Ising model on the simple cubic lattice, with J₁, J₃, J₄, J₅ and J₆

The infinite simple cubic lattice consists of the integer points (x, y, z), with metric R² = x² + y² + z². Each site has a spin σ = ±1, and H = Σ J σᵢσⱼ, counting each pair once, with couplings labelled by symmetry class.

class | R² | example | pairs per site
1 | 1 | (0,0,0) to (1,0,0) | 3
3 | 3 | (0,0,0) to (1,1,1) | 4
4 | 4 | (0,0,0) to (2,0,0) | 3
5 | 5 | (0,0,0) to (2,1,0) | 12
6 | 6 | (0,0,0) to (2,1,1) | 12

Bound the ground-state energy per site, E₀, for (J₁, J₃, J₄, J₅, J₆) = (3, 2, −1, −2, 1), (3, 1, −1, −1, −1), (4, −2, 1, 1, 1) and (12, 4, 9, −12, 4).

With spatial averages C = ⟨σᵢσⱼ⟩, the energy per site is E = 3J₁C₁ + 4J₃C₃ + 3J₄C₄ + 12J₅C₅ + 12J₆C₆. An inequality that holds in every state of a small cluster can be averaged over all the cluster's symmetry images. That makes it a linear constraint on these moments in any configuration, periodic or not. Below, a, b, c, … are the values on a cluster's sites, in order, and brackets give the classes of their pairs. Each step adds a constraint that the last optimum violates, and minimizes E again. The steps were picked from a wider search, with the final certificate known.

For (3, 2, −1, −2, 1), E = 9C₁ + 8C₃ − 3C₄ − 24C₅ + 12C₆. Term by term, E ≥ −56 at the moments (C₁, C₃, C₄, C₅, C₆) = (−1, −1, 1, 1, −1).
On the triangle a (0,0,0), b (1,2,0), c (2,0,1) [ab, ac in class 5; bc in 6], ⟨(b+c−a)²⟩ = 3 − 4C₅ + 2C₆ ≥ 1, as the sum is odd, so L₁ = 1 − 2C₅ + C₆ ≥ 0. It was −2 at the last optimum; now linear programming gives E ≥ −32 at (−1, −1, 1, 1, 1).
On the right triangle a (0,0,0), b (2,0,0), c (0,1,0) [ac in 1; ab in 4; bc in 5], (a−b+c)² ≥ 1 gives L₂ = 1 + C₁ − C₄ − C₅ ≥ 0. It was −2; now E ≥ −29 at (−1, −1, 0, 0, −1).
On (0,0,0), (2,0,0), (1,1,1) [ac, bc in 3; ab in 4], (a+b+c)² ≥ 1 gives L₃ = 1 + 2C₃ + C₄ ≥ 0. It was −1; now E ≥ −25 at (−1, −1/2, 0, 0, −1).
On (0,0,0), (1,0,0), (2,1,1) [ab in 1; bc in 3; ac in 6], (a+b+c)² ≥ 1 gives L₄ = 1 + C₁ + C₃ + C₆ ≥ 0. It was −3/2; now E ≥ −104/5 at (−1, −1/5, −3/5, 3/5, 1/5).
On (0,0,0), (1,0,0), (2,0,0) [ab, bc in 1; ac in 4], (a+b+c)² ≥ 1 gives L₅ = 1 + 2C₁ + C₄ ≥ 0. It was −8/5; now E ≥ −41/2 at (−1/2, −1/2, 0, 1/2, 0).
On a (2,0,0), b (0,1,0), c (1,1,0), d (0,0,1), e (1,0,1) [bc, de in 1; ac, ae, bd, ce in a further class 2, with R² = 2; be, cd in 3; ab, ad in 5], ⟨(b+c+d+e−a)²⟩ = 5 + 4C₁ + 4C₃ − 4C₅ ≥ 1, so L₆ = 1 + C₁ + C₃ − C₅ ≥ 0. It was −1/2; now E ≥ −20 at (1/3, −1, 1, 1/3, −1/3).
The certificate is E + 20 = 9L₁ + 5L₂ + 2L₃ + 3L₄ + L₆, in which no term is negative. From above, a search of periodic cells suggests σ = −1 only where z ≡ 0 mod 2 (2-site cell). Per cell 2 of 6, 8 of 8, 0 of 6, 8 of 24 and 16 of 24 pairs are antiparallel, which matches the optimum, so E₀ = −20.
Relative to the ordering energy (a uniformly random configuration’s energy minus this one’s), 20, the gap went 180%, 60%, 45%, 25%, 4.0%, 2.5%, 0, and dropping one constraint reopens it to 90% (L₁), 6.7% (L₂), 15% (L₄) or 2.5% (L₆). Dropping just L₃ costs nothing. For general couplings the multipliers are 4J₆ − J₁ − 4J₅ on L₁, 4J₃ − 3J₁ − 6J₄ on L₂, 4J₃ − 3J₁ − 3J₄ on L₃, J₁ + 4J₅ + 8J₆ on L₄ and 5J₁ − 4J₃ + 6J₄ − 4J₅ − 8J₆ on L₆. Varying J₅ alone, the proof holds for −11/4 ≤ J₅ ≤ −7/4.

For (3, 1, −1, −1, −1), E = 9C₁ + 4C₃ − 3C₄ − 12C₅ − 12C₆. With L₁ to L₆, E ≥ −74/3 at (−1/3, 1/3, −1/3, 1, 1).
On (0,0,0), (2,1,0), (0,0,1) [ac in 1; ab in 5; bc in 6], (a−b+c)² ≥ 1 gives L₇ = 1 + C₁ − C₅ − C₆ ≥ 0. It was −4/3; now E ≥ −22 at (1, −1, 1, 1, 1).
On (0,0,0), (1,2,0), (2,1,1) [bc in 3; ab in 5; ac in 6], (b+c−a)² ≥ 1 gives L₈ = 1 + C₃ − C₅ − C₆ ≥ 0. It was −2; now E ≥ −16 at (−1, −1, 1, −1, 1).
The certificate is E + 16 = (7/2)L₂ + (1/2)L₃ + (11/2)L₇ + 3L₈ + (7/2)(1 − C₆). Take σ = −1 only where x + y + z ≡ 0 mod 2 (2-site cell, rock-salt order). Per cell 6 of 6, 8 of 8, 0 of 6, 24 of 24 and 0 of 24 pairs are antiparallel, which matches the optimum, so E₀ = −16.
Relative to the ordering energy, 16, the gap went 54%, 38%, 0, and dropping one constraint reopens it to 38% (L₇) or 38% (L₈). Dropping just L₂ or L₃ costs nothing. The simpler choice of σ = +1 everywhere has moments (1, 1, 1, 1, 1), so the certificate's nonzero term is L₃ = 4, and it lies (1/2)·4 = 2 above the lower bound.

For (4, −2, 1, 1, 1), E = 12C₁ − 8C₃ + 3C₄ + 12C₅ + 12C₆. With L₁ to L₈, E ≥ −41 at (−1, 1, 1, −1, −1).
On the sites of L₇, (a+b+c)² ≥ 1 gives L₉ = 1 + C₁ + C₅ + C₆ ≥ 0. It was −2; now E ≥ −23 at (0, 1, −1, −1, 0).
On the sites of L₃, (a+b−c)² ≥ 1 gives L₁₀ = 1 − 2C₃ + C₄ ≥ 0. It was −2; now E ≥ −17 at (−1, 1, 1, −1, 1).
The certificate is E + 17 = 12L₉ + 3L₁₀ + 2(1 − C₃). Take σ = −1 only where y + z ≡ 0 mod 2 (2-site cell). Per cell 4 of 6, 0 of 8, 0 of 6, 16 of 24 and 16 of 24 pairs are antiparallel, and the moments are (−1/3, 1, 1, −1/3, −1/3), so E₀ = −17.
Relative to the ordering energy, 17, the gap went 141%, 35%, 0, and dropping one constraint reopens it to 141% (L₉) or 35% (L₁₀). The simpler choice of σ = +1 everywhere has moments (1, 1, 1, 1, 1), so the certificate's nonzero term is L₉ = 4, and it lies 12·4 = 48 above the lower bound.

For (12, 4, 9, −12, 4), E = 36C₁ + 16C₃ + 27C₄ − 144C₅ + 48C₆. With L₁ to L₁₀, E ≥ −107 at (0, 0, −1, 2/3, 1/3).
On a (1,−1,0), b (0,0,0), c (1,0,0), d (2,0,0), e (0,1,0), f (2,1,0), g (1,0,2), add these lines, whose means follow the arrows:
  ac + bc + cd − (be + df) → C₁
  bd + ef − cg → C₄
  −(ae + af + ag + bf + bg + de + dg) → −7C₅
  eg + fg → 2C₆
  ab + ad − (ce + cf) → 0, in class 2
Over 2⁷ states the least sum is −3, so L₁₁ = 3 + C₁ + C₄ − 7C₅ + 2C₆ ≥ 0. It was −2; now E ≥ −1459/19 at (−7/19, −7/19, −5/19, 5/19, −5/19).
On a (0,0,0), b (1,0,0), c (2,0,0), d (0,1,0), e (1,1,0), f (2,1,0), g (0,2,0), k (1,2,0), l (2,2,0), m (1,1,2), add:
  2(be + de + ef + ek) → 8C₁
  ac + ag + bk + cl + df + gl − 2em → 4C₄
  −(af + ak + bg + bl + bm + cd + ck + dl + dm + fg + fm + km) → −12C₅
  am + cm + gm + lm → 4C₆
  bd + bf + dk + fk − (ae + ce + eg + el) → 0, in class 2
Over 2¹⁰ states the least sum is −8, so L₁₂ = 2 + 2C₁ + C₄ − 3C₅ + C₆ ≥ 0. It was −1/19; now E ≥ −995/13 at (−9/26, −5/13, −3/13, 7/26, −7/26).
On a (0,0,0), b (1,0,0), c (2,0,0), d (0,1,0), e (1,1,0), f (2,1,0), g (0,2,0), k (1,2,0), l (2,2,0), m (1,1,1), o (1,1,2), add:
  4mo + 3(be + de + ef + ek) − (ab + ad + bc + cf + dg + fl + gk + kl) → 8C₁
  2(am + cm + gm + lm) → 8C₃
  3(bk + df) + 2(ac + ag + cl + gl) − 2eo → 12C₄
  −3(af + ak + bg + bl + cd + ck + dl + fg) − 4(bo + do + fo + ko) → −40C₅
  3(ao + co + go + lo) → 12C₆
  3(bd + bf + dk + fk) − (ae + ce + eg + el) − 2(bm + dm + fm + km) → 0, in class 2
Over 2¹¹ states the least sum is −20, so L₁₃ = 5 + 2C₁ + 2C₃ + 3C₄ − 10C₅ + 3C₆ ≥ 0. It was −17/26; now E ≥ −2306/31 at (−14/31, −8/31, 2/31, 9/31, −9/31).
On a (1,1,−1), b (0,0,0), c (1,0,0), d (2,0,0), e (0,1,0), f (1,1,0), g (2,1,0), k (0,2,0), l (1,2,0), m (2,2,0), o (0,0,1), p (1,0,1), r (2,0,1), s (0,1,1), t (2,1,1), u (0,2,1), v (1,2,1), w (2,2,1), add:
  16af + 2(cf + ef + fg + fl) → 24C₁
  6(fo + fr + fu + fw) − (cs + ct + ep + ev + gp + gv + ls + lt) − 2(ab + ad + ak + am) → 8C₃
  2(or + ou + rw + uw) → 8C₄
  −(bg + bl + br + bu + ck + cm + de + dl + do + dw + em + gk + ko + kw + mr + mu) − 2(cv + et + gs + lp) − 4(ot + ov + pu + pw + rs + rv + sw + tu) − 6(ap + as + at + av) → −80C₅
  6(ao + ar + au + aw) + bt + bv + ds + dv + kp + kt + mp + ms → 32C₆
  2(ac + ae + ag + al + ps + pt + sv + tv) + bp + bs + co + cr + dp + dt + eo + eu + gr + gw + ks + kv + lu + lw + mt + mv − 2(bf + df + fk + fm) − 6(fp + fs + ft + fv) → 0, in class 2
Over 2¹⁸ states the least sum is −40, so L₁₄ = 5 + 3C₁ + C₃ + C₄ − 10C₅ + 4C₆ ≥ 0. It was −19/31; now E ≥ −2773/39 at (−17/39, −7/39, −1/13, 5/13, 4/39).
On a cluster of 16 sites, optimized weights (not listed), checked on all 2¹⁶ states, give L₁₅ = 38 + 35C₁ + 23C₃ + 11C₄ − 58C₅ + 23C₆ ≥ 0. It was −85/39; now E ≥ −26014/367 at (−136/367, −31/367, −74/367, 115/367, −43/367).
The certificate is E + 26014/367 = (2154/367)L₁₁ + (668/367)L₁₂ + (1659/367)L₁₃ + (1703/367)L₁₄ + (37/367)L₁₅. Take σ = +1 only where x + y − z ≡ 0 mod 3 (3-site cell). Per cell 6 of 9, 6 of 12, 6 of 9, 12 of 36 and 18 of 36 pairs are antiparallel, and the moments are (−1/3, 0, −1/3, 1/3, 0), so −26014/367 ≤ E₀ ≤ −69. The gap, (1703/367)·(1/3) + (37/367)·(10/3) = 691/367, comes from L₁₄ = 1/3 and L₁₅ = 10/3. The search did not close it.
Relative to the ordering energy, 69, the gap went 55%, 11%, 11%, 7.8%, 3.0%, 2.7%, and dropping one constraint widens it to 9.0% (L₁₁), 2.8% (L₁₂), 8.7% (L₁₃), 5.6% (L₁₄) or 3.0% (L₁₅). The simpler choice of σ = −1 only where z ≡ 0 mod 2 (2-site cell) has moments (1/3, −1, 1, 1/3, −1/3), so the certificate's nonzero terms are L₁₁ = 4/3, L₁₂ = 7/3, L₁₃ = 7/3, L₁₄ = 4/3 and L₁₅ = 32/3, and it lies (2154/367)·(4/3) + (668/367)·(7/3) + (1659/367)·(7/3) + (1703/367)·(4/3) + (37/367)·(32/3) = 10967/367 above the lower bound.

The searches whose results were kept took 5 s.